Nucleation of superconductivity in a film in a stepped magnetic field

The linearized Ginzburg–Landau operator H = −∂²/∂x² + (−i∂/∂y − A(x))² + V(x) acts in the continuum strip, with ∂ψ/∂x = ½ψ at x = 0 and ψ = 0 at x = 1.5. The field B = A′ is 0 for 0 < x < 0.5 and 0.5 for 0.5 < x < 1.5, and A(0) = 0. V is 0.5 for 0 < x < 0.5, and otherwise 0. Enclose E, the bottom of the spectrum.

Bounds are rounded outwards (lower ones down, upper ones up), and the parabolas' minima are rounded down. Gaps come from the printed numbers.

Here A = 0 and ½x − 0.25 in turn. For ψ = e^(iky)f(x), the potential for f is (A − k)² + V, with lowest level E(k).

From above, take f = 9 − 4x² on 0 < x < 1.5.
x | ∫f² | ∫f′² | ∫Af² | ∫A²f²
0 to 0.5 | 188/5 | 8/3 | 0 | 0
0.5 to 1.5 | 136/5 | 208/3 | 58/15 | 88/105
The best k is ⟨A⟩ ≈ 0.0597, with energy 1.1111 + 0.0129 − 0.0036 + 0.9151 (the last from V and the boundary), so E ≤ 2.036.

A ranges from 0 to 0.5, and beyond those k the potential only rises. In between, E(k) − k² is a minimum of functions linear in k, so it's concave and lies above its chords. Fine step potentials bound E(k) at each node:
k | E(k) ≥ | parabola below E back to the last node (rounded) | its minimum
0 | 1.955 | – | –
0.5 | 2.137 | k² − 0.1360k + 1.9550 | 1.950 at 0.07
The weakest stretch, 0 to 0.5, gives E ≥ 1.950.

Finite elements at k = 0.068 give E ≤ 1.950771. Adding nodes where the bound is weakest, with each E(k) bounded to five places:
nodes | weakest k | lower | gap/max abs(B) | seconds
2 | 0.07 | 1.95064 | 2.6e-4 | 0.03
3 | 0.07 | 1.950750 | 4.2e-5 | 0.04
With 3 nodes, the parabolas stay above the unrounded upper bound outside [0, 0.1], so any minimizing k lies there.

At k = 0.068, ⟨x⟩ ≈ 0.51, ⟨(A − k)²⟩ ≈ 0.00996 and E″ ≈ 2.0, and the regions hold 0.5274 and 0.4726 of the state (uncertified).